H₄³⁺ as an irregular planar cluster: a lower bound from the local energy, built term by term

An electron moves around these fixed nuclei, with positions (x, y, z) in bohr:
  1: charge 1 at (−1.1, −0.3, 0)
  2: charge 1 at (0.1, −0.5, 0)
  3: charge 1 at (0, 1, 0)
  4: charge 1 at (1.1, −0.2, 0)
E is the ground-state energy. In atomic units, without the constant repulsion between the nuclei, H = −∇²/2 + V, where V is the sum over the nuclei of −(charge)/(distance from the nucleus). Write Δ for ∇².
A variational calculation with many Gaussians gives E ≈ −2.8544 (computed). The task is to prove a lower bound without a basis set.

Terms that are alike share a coefficient, and are written as sums:
  Σ is over all the nuclei
  Σ_A is over nucleus 1
  Σ_B is over nucleus 2
  Σ_C is over nucleus 3
  Σ_D is over nucleus 4
  Σ_K is over the pair (2, 4), 1.0 apart
  Σ_L is over the pair (1, 2), 1.2 apart
  Σ_M is over the pair (2, 3), 1.5 apart
  Σ_N is over the pair (3, 4), 1.6 apart
  Σ_O is over the pair (1, 3), 1.7 apart
  Σ_T is over the triple (2, 3, 4)
  Σ_U is over the triple (1, 2, 3)
Inside a sum, a, b and d are the electron's distances from the first, second and third nucleus. So |∇a| = 1 and Δa = 2/a, and c = ∇a·∇b is the cosine of the angle between the directions to the two nuclei. Also r² = x² + y² + z².

The local energy of φ = exp(−S) is
  W = Hφ/φ = V + ΔS/2 − |∇S|²/2.
For any state ψ, integration by parts gives ⟨ψ|H − W|ψ⟩ = ∫|∇ψ − ψ∇φ/φ|²/2 ≥ 0, so E ≥ inf W (Barta's inequality). Here S must be finite inside the region. It may have cusps, but no kink across a surface, which would add a delta function to W. W is concave in the coefficients of S, so optimizing them is a convex problem with one constraint for each configuration, and only a few constraints are active. Adding a multiple of f to S changes W at the rate Δf/2 − ∇S·∇f. It can raise the best bound by at most its coefficient times the sum of these rates, weighted by the active constraints' Lagrange multipliers. Limits are for ε → 0⁺. Where W diverges, the constraint is that its leading coefficient is not negative, and the rates are those of that coefficient. The rates use the printed coefficients. Multipliers and optimized values are only computed. The multipliers add up to 1, apart from those where W diverges, and negligible ones are left out. “Proved” means that W ≥ the bound was verified for all configurations by interval arithmetic on boxes, with 1/r as a coordinate far away, and with each pole bounded through its coefficient. Proved bounds are rounded down, and the gaps and their percentages come from the bounds and E as printed.

Start with S = α Σ_A(a) + β Σ_B(a) + γ Σ_C(a) + δ Σ_D(a), a product of orbitals on all the nuclei. W's poles at the nuclei must not be negative, so α ≥ 1, β ≥ 1, γ ≥ 1 and δ ≥ 1. But far away all the ∇a are parallel, so |∇S|² tends to at least 16, and the best bound is only −8. S needs each cusp only near its own nucleus.

Each new term comes from a scan of simple ones, with additive constants sized from the variational calculation. Every candidate in turn is added, with all the coefficients roughly optimized, and one is picked by how close its bound comes to the computed E, with a penalty for a long formula. The other candidates shown are sampled afterwards, favouring those that gain, but leaving out any that beat it or nearly tie. Pairs of the candidates shown are tried too, though some may be skipped. A pair is kept only if it looks clearly better than those tried that include the term picked and have no tiny coefficient. The search also tries dropping a term that it added earlier, or changing any additive constant in it. These tries are reported only when they are adopted.

Round 1. About 310 candidates are tried for a term ηf, including these:
  f = Σ_U(ln(a² + b² + d²)).
  f = ln(Σ(1/(2 + a)²)), for which, with m for the sum, ∇m = Σ((−2/(2 + a)³)∇a), Δm = Σ(6/(2 + a)⁴ − 4/(a(2 + a)³)) and Δf = Δm/m − |∇m|²/m².
  f = Σ_O(ab/(1 + a + b)), Δf = Σ_O(2a/(b(1 + a + b)) + 2b/(a(1 + a + b)) + 2c/(1 + a + b) − 2a(2 + c)/(1 + a + b)² − 2b(2 + c)/(1 + a + b)² + 4ab(1 + c)/(1 + a + b)³).
  f = Σ_B(ln(3 + a)), Δf = Σ_B(2/(a(3 + a)) − 1/(3 + a)²).
  f = ln(Σ_A(exp(−0.8a)) + Σ_B(exp(−0.8a)) + 1.5 Σ_C(exp(−0.8a)) + Σ_D(exp(−0.8a))).
  f = ln(Σ_A(exp(−a)) + 2 Σ_B(exp(−a)) + Σ_C(exp(−a)) + Σ_D(exp(−a))).
  f = ln(Σ(1/(5 + a)²)), for which, with m for the sum, ∇m = Σ((−2/(5 + a)³)∇a), Δm = Σ(6/(5 + a)⁴ − 4/(a(5 + a)³)) and Δf = Δm/m − |∇m|²/m².
With all the coefficients optimized again:
  f | best η | bound
  Σ_U(ln(a² + b² + d²)) | no gain (meaning under about 1% of what is left to gain)
  ln(Σ(1/(2 + a)²)) | −2.4 | −3.14
  Σ_O(ab/(1 + a + b)) | 2.7 | −5.00
  Σ_B(ln(3 + a)) | 11 | −4.97
  ln(Σ_A(exp(−0.8a)) + Σ_B(exp(−0.8a)) + 1.5 Σ_C(exp(−0.8a)) + Σ_D(exp(−0.8a))) | −2.4 | −3.00
  ln(Σ_A(exp(−a)) + 2 Σ_B(exp(−a)) + Σ_C(exp(−a)) + Σ_D(exp(−a))) | −1.7 | −2.93
  ln(Σ(1/(5 + a)²)) | −10 | −3.15
Keep ln(Σ_A(exp(−a)) + 2 Σ_B(exp(−a)) + Σ_C(exp(−a)) + Σ_D(exp(−a))), so that S = α Σ_A(a) + β Σ_B(a) + γ Σ_C(a) + δ Σ_D(a) + η ln(Σ_A(exp(−a)) + 2 Σ_B(exp(−a)) + Σ_C(exp(−a)) + Σ_D(exp(−a))).
With η = −1.68, δ = 0.25, γ = 0.1, β = −0.14 and α = 0.17, E ≥ −2.937 is proved, which leaves a gap of 0.083 to the computed E.
At the optimum, the active constraints are:
  (1) (−0.06, 0.17, 0.52), 0.86 from nucleus 2: multiplier 0.56
  (2) (1.4, −0.5, 0), 0.42 from nucleus 4: multiplier 0.22
  (3) (0.02, −0.86, 0), 0.37 from nucleus 2: multiplier 0.15
  (4) (−1.37, −0.58, 0), 0.39 from nucleus 1: multiplier 0.04
  (5) (−0.1, 1.23, 0), 0.25 from nucleus 3: multiplier 0.03

Round 2. About 250 candidates are tried for a term ζf, including these:
  f = ln(Σ(1/(2 + a)²)).
  f = 1/Σ(a), for which, with m for the sum, ∇m = Σ((1)∇a), Δm = Σ(2/a) and Δf = 2|∇m|²/m³ − Δm/m².
  f = ln(Σ(1/(5 + a²))), for which, with m for the sum, ∇m = Σ((−2a/(5 + a²)²)∇a), Δm = Σ(8a²/(5 + a²)³ − 6/(5 + a²)²) and Δf = Δm/m − |∇m|²/m².
  f = Σ_L(ab/(0.3 + a + b)), Δf = Σ_L(2a/(b(0.3 + a + b)) + 2b/(a(0.3 + a + b)) + 2c/(0.3 + a + b) − 2a(2 + c)/(0.3 + a + b)² − 2b(2 + c)/(0.3 + a + b)² + 4ab(1 + c)/(0.3 + a + b)³).
  f = Σ_N(1/(a + b)), Δf = Σ_N(−2/(a(a + b)²) − 2/(b(a + b)²) + 4(1 + c)/(a + b)³).
  f = x²y²/(0.3 + r²)², Δf = 2x²/(0.3 + r²)² + 2y²/(0.3 + r²)² − 44x²y²/(0.3 + r²)³ + 24r²x²y²/(0.3 + r²)⁴.
With all the coefficients optimized again:
  f | rates at (1), (2), (3), (4), (5) | weighted sum | best ζ | bound
  ln(Σ(1/(2 + a)²)) | 0.017, 0.29, −0.086, 0.20, −0.46 | 0.055 | 0.51 | −2.917
  1/Σ(a) | −0.025, 0.13, 0.076, 0.13, 0.10 | 0.034 | 0.14 | −2.930
  ln(Σ(1/(5 + a²))) | −0.18, 0.22, −0.035, 0.23, 0.17 | −0.043 | −0.76 | −2.909
  Σ_L(ab/(0.3 + a + b)) | −0.0059, −0.57, 0.35, 0.18, −0.53 | −0.085 | −0.058 | −2.931
  Σ_N(1/(a + b)) | 0.0041, 0.40, 0.23, 0.17, 0.20 | 0.14 | 0.076 | −2.927
  x²y²/(0.3 + r²)² | 0.079, −0.13, 0.69, −0.24, 0.39 | 0.12 | 0.019 | −2.933
Keep ln(Σ(1/(5 + a²))), so that S = α Σ_A(a) + β Σ_B(a) + γ Σ_C(a) + δ Σ_D(a) + η ln(Σ_A(exp(−a)) + 2 Σ_B(exp(−a)) + Σ_C(exp(−a)) + Σ_D(exp(−a))) + ζ ln(Σ(1/(5 + a²))).
With ζ = −0.8, η = −1.77, δ = 0.14, γ = 0.03, β = −0.23 and α = 0.07, E ≥ −2.912 is proved, which leaves a gap of 0.058.
At the optimum, the active constraints are:
  (1) (−0.04, 0.11, 0.82), 1.0 from nucleus 2: multiplier 0.82
  (2) (1.19, −0.43, 0), 0.25 from nucleus 4: multiplier 0.1
  (3) (0.05, −0.64, 0), 0.15 from nucleus 2: multiplier 0.06
  (4) (−1.19, −0.46, 0), 0.18 from nucleus 1: multiplier 0.02
  (5) (ε, 1, 0), on nucleus 3: εW → γ − 0.548η − 1 (to three digits), multiplier 0.065

Round 3. About 250 candidates are tried for a term κf, including these:
  f = xy/√(1 + r²), Δf = 3r²xy/((1 + r²)²√(1 + r²)) − 7xy/((1 + r²)√(1 + r²)).
  f = Σ_N((a − b)²/(a + b)²), Δf = Σ_N(4(a − b)/(a(a + b)²) − 4(a − b)/(b(a + b)²) + 4(1 − c)/(a + b)² − 4(a − b)²/(a(a + b)³) − 4(a − b)²/(b(a + b)³) + 12(1 + c)(a − b)²/(a + b)⁴).
  f = z²/(3 + r²), Δf = 2/(3 + r²) − 14z²/(3 + r²)² + 8r²z²/(3 + r²)³.
  f = Σ_O(1/(3 + ab)), Δf = Σ_O(−2a/(b(3 + ab)²) − 2b/(a(3 + ab)²) − 2c/(3 + ab)² + 2a²/(3 + ab)³ + 2b²/(3 + ab)³ + 4abc/(3 + ab)³).
  f = x²/(1 + r²), Δf = 2/(1 + r²) − 14x²/(1 + r²)² + 8r²x²/(1 + r²)³.
  f = Σ_L(ln(a² + b²)), Δf = Σ_L(12/(a² + b²) − 4a²/(a² + b²)² − 4b²/(a² + b²)² − 8abc/(a² + b²)²).
  f = x²/(3 + r²)², Δf = 2/(3 + r²)² − 28x²/(3 + r²)³ + 24r²x²/(3 + r²)⁴.
With all the coefficients optimized again:
  f | rates at (1), (2), (3), (4), (5) | weighted sum | best κ | bound
  xy/√(1 + r²) | 0.027, 1.2, −0.11, −1.3, 0 | 0.11 | 0.020 | −2.908
  Σ_N((a − b)²/(a + b)²) | 0.20, −1.9, 0.12, 0.055, −2.5 | −0.18 | no gain
  z²/(3 + r²) | −0.54, 0.22, 0.29, 0.22, 0 | −0.40 | −0.046 | −2.901
  Σ_O(1/(3 + ab)) | 0.028, 0.11, 0.017, −0.59, −0.19 | 0.011 | no gain
  x²/(1 + r²) | 0.58, −0.91, 0.73, −0.93, 0 | 0.41 | 0.039 | −2.899
  Σ_L(ln(a² + b²)) | −0.63, −1.0, 2.4, −0.25, 0 | −0.48 | −0.0067 | −2.907
  x²/(3 + r²)² | 0.072, −0.12, 0.089, −0.13, 0 | 0.050 | 0.37 | −2.898
Keep x²/(3 + r²)², so that S = α Σ_A(a) + β Σ_B(a) + γ Σ_C(a) + δ Σ_D(a) + η ln(Σ_A(exp(−a)) + 2 Σ_B(exp(−a)) + Σ_C(exp(−a)) + Σ_D(exp(−a))) + ζ ln(Σ(1/(5 + a²))) + κx²/(3 + r²)².
With κ = 0.4, ζ = −0.8, η = −1.8, δ = 0.153, γ = 0.014, β = −0.253 and α = 0.075, E ≥ −2.9 is proved, which leaves a gap of 0.046.
At the optimum, the active constraints are:
  (1) (−0.36, 0.14, 0.97), 1.2 from nucleus 2: multiplier 0.45
  (2) (−0.29, 0.16, 0), 0.77 from nucleus 2: multiplier 0.29
  (3) (1.26, −0.54, 0), 0.38 from nucleus 4: multiplier 0.26
  (4) (0.1 + ε, −0.5, 0), on nucleus 2: εW → β − 0.697η − 1 (to three digits), multiplier 0.26
  (5) (ε, 1, 0), on nucleus 3: εW → γ − 0.548η − 1 (to three digits), multiplier 0.016

Round 4. About 240 candidates are tried for a term νf, including these:
  f = Σ_M(ln(3 + (a − b)²)), Δf = Σ_M(4(a − b)/(a(3 + (a − b)²)) − 4(a − b)/(b(3 + (a − b)²)) + 4(1 − c)/(3 + (a − b)²) + 8(a − b)²(c − 1)/(3 + (a − b)²)²).
  f = 1/Σ(a).
  f = Σ_D(a²/(0.3 + a)), Δf = Σ_D(6/(0.3 + a) − 6a/(0.3 + a)² + 2a²/(0.3 + a)³).
  f = Σ_L(1/(0.3 + ab)), Δf = Σ_L(−2a/(b(0.3 + ab)²) − 2b/(a(0.3 + ab)²) − 2c/(0.3 + ab)² + 2a²/(0.3 + ab)³ + 2b²/(0.3 + ab)³ + 4abc/(0.3 + ab)³).
With all the coefficients optimized again:
  f | rates at (1), (2), (3), (4), (5) | weighted sum | best ν | bound
  Σ_M(ln(3 + (a − b)²)) | 0.47, 1.1, −0.19, −0.57, −0.57 | 0.32 | 0.035 | −2.891
  1/Σ(a) | 0.103, −0.191, 0.115, −0.0706, −0.0428 | 0.0018 | no gain
  Σ_D(a²/(0.3 + a)) | −0.644, 0.109, 1.14, 0, 0 | 0.038 | 0.060 | −2.897
  Σ_L(1/(0.3 + ab)) | 0.86, −0.12, 0.61, −14, 0 | −3.1 | −0.0059 | −2.896
Keep Σ_M(ln(3 + (a − b)²)), so that S = α Σ_A(a) + β Σ_B(a) + γ Σ_C(a) + δ Σ_D(a) + η ln(Σ_A(exp(−a)) + 2 Σ_B(exp(−a)) + Σ_C(exp(−a)) + Σ_D(exp(−a))) + ζ ln(Σ(1/(5 + a²))) + κx²/(3 + r²)² + ν Σ_M(ln(3 + (a − b)²)).
With ν = 0.04, κ = 0.5, ζ = −0.8, η = −1.89, δ = 0.134, γ = −0.01, β = −0.2918 and α = 0.064, E ≥ −2.893 is proved, which leaves a gap of 0.039.
At the optimum, the active constraints are:
  (1) (−0.41, 0.2, 0.97), 1.3 from nuclei 1, 2 and 3: multiplier 0.44
  (2) (1.09, −0.64, 0), 0.44 from nucleus 4: multiplier 0.29
  (3) (−0.21, 0.57, 0), 0.48 from nucleus 3: multiplier 0.17
  (4) (−0.38, −0.14, 0.1), 0.61 from nucleus 2: multiplier 0.07
  (5) (0.05, −0.6, 0), 0.11 from nucleus 2: multiplier 0.03
  (6) (ε, 1, 0), on nucleus 3: εW → γ − 0.548η − 0.572ν − 1 (to three digits), multiplier 0.0074

Round 5. About 240 candidates are tried for a term τf, including these:
  f = Σ_T(abd/(a + b + d)²).
  f = Σ_N(ab/(a + b)), Δf = Σ_N(2a/(b(a + b)) + 2b/(a(a + b)) + 2c/(a + b) − 2a(2 + c)/(a + b)² − 2b(2 + c)/(a + b)² + 4ab(1 + c)/(a + b)³).
  f = Σ_L(ab/(3 + a + b)), Δf = Σ_L(2a/(b(3 + a + b)) + 2b/(a(3 + a + b)) + 2c/(3 + a + b) − 2a(2 + c)/(3 + a + b)² − 2b(2 + c)/(3 + a + b)² + 4ab(1 + c)/(3 + a + b)³).
  f = Σ_L(1/(a + b)), Δf = Σ_L(−2/(a(a + b)²) − 2/(b(a + b)²) + 4(1 + c)/(a + b)³).
  f = Σ_O(1/(a + b)), Δf = Σ_O(−2/(a(a + b)²) − 2/(b(a + b)²) + 4(1 + c)/(a + b)³).
  f = Σ_T(1/(a + b + d)).
  f = Σ_N(ab/(3 + a + b)), Δf = Σ_N(2a/(b(3 + a + b)) + 2b/(a(3 + a + b)) + 2c/(3 + a + b) − 2a(2 + c)/(3 + a + b)² − 2b(2 + c)/(3 + a + b)² + 4ab(1 + c)/(3 + a + b)³).
With all the coefficients optimized again:
  f | rates at (1), (2), (3), (4), (5), (6) | weighted sum | best τ | bound
  Σ_T(abd/(a + b + d)²) | −0.096, 0.043, 0.13, 0.028, 1.4, 0.25 | 0.038 | 0.25 | −2.883
  Σ_N(ab/(a + b)) | −0.29, 0.48, 0.95, 0.13, −0.27, 1.0 | 0.18 | 0.046 | −2.885
  Σ_L(ab/(3 + a + b)) | −0.16, −0.094, 0.21, 0.19, 1.9, 0 | 0.0083 | no gain
  Σ_L(1/(a + b)) | 0.315, 0.207, −0.00435, −1.23, −4.30, 0 | −0.017 | no gain
  Σ_O(1/(a + b)) | 0.20, 0.15, −1.0, −0.57, 0.084, −0.34 | −0.078 | −0.014 | −2.891
  Σ_T(1/(a + b + d)) | 0.15, 0.17, −0.18, −0.046, −0.54, −0.10 | 0.065 | 0.086 | −2.886
  Σ_N(ab/(3 + a + b)) | −0.18, 0.32, 0.53, 0.15, −0.14, 0.35 | 0.11 | 0.089 | −2.884
Keep Σ_T(abd/(a + b + d)²), so that S = α Σ_A(a) + β Σ_B(a) + γ Σ_C(a) + δ Σ_D(a) + η ln(Σ_A(exp(−a)) + 2 Σ_B(exp(−a)) + Σ_C(exp(−a)) + Σ_D(exp(−a))) + ζ ln(Σ(1/(5 + a²))) + κx²/(3 + r²)² + ν Σ_M(ln(3 + (a − b)²)) + τ Σ_T(abd/(a + b + d)²).
With τ = 0.25, ν = 0.05, κ = 0.5, ζ = −0.88, η = −1.81, δ = 0.138, γ = −0.017, β = −0.278 and α = 0.072, E ≥ −2.885 is proved, which leaves a gap of 0.031.

So far, S = 0.072 Σ_A(a) − 0.278 Σ_B(a) − 0.017 Σ_C(a) + 0.138 Σ_D(a) − 1.81 ln(Σ_A(exp(−a)) + 2 Σ_B(exp(−a)) + Σ_C(exp(−a)) + Σ_D(exp(−a))) − 0.88 ln(Σ(1/(5 + a²))) + 0.5x²/(3 + r²)² + 0.05 Σ_M(ln(3 + (a − b)²)) + 0.25 Σ_T(abd/(a + b + d)²)
gives E ≥ −2.885. The gap is 1.1% of the binding energy, −E.

The search went further. Those steps are left out, as each gained little or was not proved, but they did lead to a better bound. The best one proved is E ≥ −2.883, which leaves a gap of 0.029, and comes from
  S = 0.078 Σ_A(a) − 0.28 Σ_B(a) − 0.032 Σ_C(a) + 0.127 Σ_D(a) − 1.803 ln(Σ_A(exp(−a)) + 2 Σ_B(exp(−a)) + Σ_C(exp(−a)) + Σ_D(exp(−a))) − 0.9 ln(Σ(1/(5 + a²))) + 0.5x²/(3 + r²)² + 0.067 Σ_M(ln(3 + (a − b)²)) + 0.44 Σ_T(abd/(a + b + d)²) + 0.009 Σ_K((a − b)²).